Keeping one direction of a positive remainder for a quadratic-plus-quartic potential in three dimensions

(a) A particle in three dimensions has H = −∇² + V with V = r⁴/4 + r²/4 (ħ²/2m = 1). E₀ is its lowest energy. Compare V with a solvable potential, then improve that bound by the Cauchy–Schwarz inequality.
(b) E₀ is its lowest energy with angular momentum ℓ = 2. The rest is as in (a).
(c) E₀ is its lowest energy with angular momentum ℓ = 3. The rest is as in (a).

Bounds are rounded outwards (lower ones down, upper ones up). Percentages come from the rounded numbers as printed.

(a) The ground state has no node, so work among radial states. Here ∇²ψ = ψ″ + 2ψ′/r, with weight r².

With the harmonic potential V₀ = 25r²/16, H₀ has levels eₙ = (5/4)(4n + 3). It has φ = e^(−5r²/8) at energy e₀ = 15/4 and a gap Δ = 5 above it. The remainder P = V − V₀ + 69/40 is nonnegative,
  V − V₀ + 69/40 = r⁴/4 − 21r²/16 + 69/40 = (1/4)(r² − 21/8)² + 3/1280 ≥ 0
and dropping it gives E₀ ≥ 15/4 − 69/40 = 81/40.

Keep instead P ≥ |Pφ⟩⟨Pφ|/⟨P⟩ and H₀ ≥ e₀ + Δ(1 − |φ⟩⟨φ|). Their sum exceeds e₀ by at least the lower eigenvalue δ of a 2 × 2 matrix on the span of φ and Pφ, with trace Δ + ⟨P²⟩/⟨P⟩ and determinant Δ⟨P⟩. Averaging over the normalized φ², ⟨rⁿ⁺²⟩/⟨rⁿ⟩ = 2(n + 3)/5, so ⟨r²⟩ = 6/5, ⟨r⁴⟩ = 12/5, ⟨r⁶⟩ = 168/25 and ⟨r⁸⟩ = 3024/125. Then
  ⟨P⟩ = ⟨r⁴/4 − 21r²/16 + 69/40⟩ = 3/5 − 63/40 + 69/40 = 3/4
  ⟨P²⟩ = ⟨r⁸/16 − 21r⁶/32 + 3309r⁴/1280 − 1449r²/320 + 4761/1600⟩ = 189/125 − 441/100 + 9927/1600 − 4347/800 + 4761/1600 = 3393/4000
  trace = 5 + (3393/4000)/(3/4) = 6131/1000 and determinant = 15/4
so E₀ ≥ 81/40 + δ = 81/40 + 6131/2000 − √((6131/2000)² − 15/4) > 2.7140. From above, φ itself gives E₀ ≤ 81/40 + 3/4 = 111/40 = 2.775.

Take ψ = (1 + r²/4)φ with φ = e^(−3r²/4), so that ψ′/φ = −3r³/8 − r. Averaging over the normalized φ², ⟨rⁿ⁺²⟩/⟨rⁿ⟩ = (n + 3)/3, so ⟨r²⟩ = 1, ⟨r⁴⟩ = 5/3, ⟨r⁶⟩ = 35/9 and ⟨r⁸⟩ = 35/3. Then
  norm = ⟨r⁴/16 + r²/2 + 1⟩ = 5/48 + 1/2 + 1 = 77/48
  kinetic = ⟨9r⁶/64 + 3r⁴/4 + r²⟩ = 35/64 + 5/4 + 1 = 179/64
  potential = ⟨r⁸/64 + 9r⁶/64 + 3r⁴/8 + r²/4⟩ = 35/192 + 35/64 + 5/8 + 1/4 = 77/48
and E₀ ≤ (179/64 + 77/48)/(77/48) = 845/308 < 2.7436.

So 2.7140 ≤ E₀ ≤ 2.7436, a gap of 1.1% of the zero-point energy. Numerically (uncertified) E₀ ≈ 2.73789. On the same scale the lower bounds 2.0250 and 2.7140 miss it by 26% and 0.87%, and the upper bounds 2.7750 and 2.7436 by 1.4% and 0.21%. The projection recovers 97% of what dropping P lost.

(b) Writing ψ = r²Yf(r), with Y a spherical harmonic, makes f a radial function in 7 dimensions, with ∇²f = f″ + 6f′/r and weight r⁶.

With the harmonic potential V₀ = 9r²/4, H₀ has levels eₙ = (3/2)(4n + 7). It has φ = e^(−3r²/4) at energy e₀ = 21/2 and a gap Δ = 6 above it. The remainder P = V − V₀ + 4 is nonnegative,
  V − V₀ + 4 = r⁴/4 − 2r² + 4 = (1/4)(r² − 4)² ≥ 0
and dropping it gives E₀ ≥ 21/2 − 4 = 13/2.

Averaging over the normalized φ², ⟨rⁿ⁺²⟩/⟨rⁿ⟩ = (n + 7)/3, so ⟨r²⟩ = 7/3, ⟨r⁴⟩ = 7, ⟨r⁶⟩ = 77/3 and ⟨r⁸⟩ = 1001/9. Then
  ⟨P⟩ = ⟨r⁴/4 − 2r² + 4⟩ = 7/4 − 14/3 + 4 = 13/12
  ⟨P²⟩ = ⟨r⁸/16 − r⁶ + 6r⁴ − 16r² + 16⟩ = 1001/144 − 77/3 + 42 − 112/3 + 16 = 281/144
  trace = 6 + (281/144)/(13/12) = 1217/156 and determinant = 13/2
so E₀ ≥ 13/2 + δ = 13/2 + 1217/312 − √((1217/312)² − 13/2) > 7.448. From above, φ itself gives E₀ ≤ 13/2 + 13/12 = 91/12 < 7.584.

Take f = (1 + r²/2)φ with φ = e^(−7r²/8), so that f′/φ = −7r³/8 − 3r/4. Averaging over the normalized φ², ⟨rⁿ⁺²⟩/⟨rⁿ⟩ = 2(n + 7)/7, so ⟨r²⟩ = 2, ⟨r⁴⟩ = 36/7, ⟨r⁶⟩ = 792/49 and ⟨r⁸⟩ = 20592/343. Then
  norm = ⟨r⁴/4 + r² + 1⟩ = 9/7 + 2 + 1 = 30/7
  kinetic = ⟨49r⁶/64 + 21r⁴/16 + 9r²/16⟩ = 99/8 + 27/4 + 9/8 = 81/4
  potential = ⟨r⁸/16 + 5r⁶/16 + r⁴/2 + r²/4⟩ = 1287/343 + 495/98 + 18/7 + 1/2 = 4073/343
and E₀ ≤ (81/4 + 4073/343)/(30/7) = 8815/1176 < 7.496.

So 7.448 ≤ E₀ ≤ 7.496, a gap of 0.64% of the height above the bottom of the well. Numerically (uncertified) E₀ ≈ 7.4918. On the same scale the lower bounds 6.500 and 7.448 miss it by 13% and 0.58%, and the upper bounds 7.584 and 7.496 by 1.2% and 0.056%. The projection recovers 96% of what dropping P lost.

(c) Writing ψ = r³Yf(r), with Y a spherical harmonic, makes f a radial function in 9 dimensions, with ∇²f = f″ + 8f′/r and weight r⁸.

With the harmonic potential V₀ = 9r²/4, H₀ has levels eₙ = (3/2)(4n + 9). It has φ = e^(−3r²/4) at energy e₀ = 27/2 and a gap Δ = 6 above it. The remainder P = V − V₀ + 4 is nonnegative,
  V − V₀ + 4 = r⁴/4 − 2r² + 4 = (1/4)(r² − 4)² ≥ 0
and dropping it gives E₀ ≥ 27/2 − 4 = 19/2.

Averaging over the normalized φ², ⟨rⁿ⁺²⟩/⟨rⁿ⟩ = (n + 9)/3, so ⟨r²⟩ = 3, ⟨r⁴⟩ = 11, ⟨r⁶⟩ = 143/3 and ⟨r⁸⟩ = 715/3. Then
  ⟨P⟩ = ⟨r⁴/4 − 2r² + 4⟩ = 11/4 − 6 + 4 = 3/4
  ⟨P²⟩ = ⟨r⁸/16 − r⁶ + 6r⁴ − 16r² + 16⟩ = 715/48 − 143/3 + 66 − 48 + 16 = 59/48
  trace = 6 + (59/48)/(3/4) = 275/36 and determinant = 9/2
so E₀ ≥ 19/2 + δ = 19/2 + 275/72 − √((275/72)² − 9/2) > 10.143. From above, φ itself gives E₀ ≤ 19/2 + 3/4 = 41/4 = 10.25.

Take f = (1 + 5r²/8)φ with φ = e^(−15r²/16), so that f′/φ = −75r³/64 − 5r/8. Averaging over the normalized φ², ⟨rⁿ⁺²⟩/⟨rⁿ⟩ = 4(n + 9)/15, so ⟨r²⟩ = 12/5, ⟨r⁴⟩ = 176/25, ⟨r⁶⟩ = 9152/375 and ⟨r⁸⟩ = 36608/375. Then
  norm = ⟨25r⁴/64 + 5r²/4 + 1⟩ = 11/4 + 3 + 1 = 27/4
  kinetic = ⟨5625r⁶/4096 + 375r⁴/256 + 25r²/64⟩ = 2145/64 + 165/16 + 15/16 = 2865/64
  potential = ⟨25r⁸/256 + 105r⁶/256 + 9r⁴/16 + r²/4⟩ = 143/15 + 1001/100 + 99/25 + 3/5 = 7231/300
and E₀ ≤ (2865/64 + 7231/300)/(27/4) < 10.203.

So 10.143 ≤ E₀ ≤ 10.203, a gap of 0.59% of the height above the bottom of the well. Numerically (uncertified) E₀ ≈ 10.1970. On the same scale the lower bounds 9.500 and 10.143 miss it by 6.8% and 0.53%, and the upper bounds 10.250 and 10.203 by 0.52% and 0.059%. The projection recovers 92% of what dropping P lost.